37 electrons in a three-dimensional parabolic dot

N = 37 electrons have H = Σ½(pᵢ² + rᵢ²) + ΣV(rᵢⱼ) on ℝ³, in oscillator units, with V = 1/r for each of 666 pair distances r. This is Hooke's atom with ω = 1 in atomic units. E is the ground-state energy.

Bounds are rounded outwards (lower ones down, upper ones up), and the constants in the Onsager bound in the safe direction. Gaps come from the printed numbers.

Filling shells gives 2 × 1.5 + 6 × 2.5 + 12 × 3.5 + 17 × 4.5 = 136.5 for V = 0, of which 135 is internal. Keeping fractions x of the internal kinetic energy and y of the trap leaves 135√(xy).

Tangent: convexity in r² gives 1/r ≥ 3/(2 × 3.75) − r²/(2 × 3.75³). Over 666 pairs that uses 37 × 1/3.75³ = 0.70163 of the trap, so E ≥ 1.5 + 135√0.29837 + 999/3.75, at least 341.64.

Pairs: give them 0.2 of the kinetic energy and 0.78 of the trap, as 0.4p²/37 + 0.78r²/74 + 1/r each. Its levels are certified to be at least 0.4330 if even and 0.4347 if odd, and the Young diagram [2¹⁸,1] allows the most even pairs, (666 − 306)/2 = 180. So E ≥ 1.5 + 135√(0.8 × 0.22) + 180 × 0.4330 + 486 × 0.4347 ≥ 347.33. Giving them everything, as Hall and Post do, yields 337.96.

Onsager: centre a countercharge 37 on the centre of mass, ρ = 0, filling a ball of radius 3.65. Its potential is at least 55.5(1 − ρ²/39.9675)/3.65, and its self-energy is 821.4/3.65. Spreading each electron in a ball of radius 3.65/∛37 costs at most 0.9∛37/3.65. As field energy is positive, ΣV + 0.76090 × ½Σρᵢ² ≥ 1 × (337.561 − 30.401) up to rounding, so E ≥ 1.5 + 135√0.23910 + 307.160, at least 374.67.

From above, average the C(20, 17) determinants of least quanta at internal frequency Ω. By relative quanta q, with 1/r in units of √(Ω/2π):
q | pairs | ⟨1/r⟩ | product
0 | 29819/608 | 2 | 98.089
1 | 138717/608 | 4/3 | 304.204
2 | 24657/304 | 7/6 | 94.627
3 | 59835/304 | 1 | 196.826
4 | 26115/608 | 11/12 | 39.373
5 | 37485/608 | 5/6 | 51.377
6 | 119/19 | 25/32 | 4.893
The sum is 789.389, so the energy is 1.5 + 67.5(Ω + 1/Ω) + 314.921√Ω, and Ω = 0.48 gives E ≤ 392.71.

Relative to the shift 392.71 − 136.5, the gaps are 20% for the tangent, 18% for pairs and 7.0% for Onsager, so 374.67 ≤ E ≤ 392.71.

For other N:
N | free | tangent point | tangent bound | radius | Onsager | Ω | upper
18 | 53 | 3.1 | 107.93 | 3.05 | 114.32 | 0.57 | 121.78
36 | 132 | 3.7 | 327.09 | 3.65 | 358.25 | 0.48 | 375.74
38 | 141 | 3.75 | 356.43 | 3.7 | 391.38 | 0.47 | 409.97
74 | 341 | 4.55 | 1049.14 | 4.45 | 1182.07 | 0.4 | 1223.56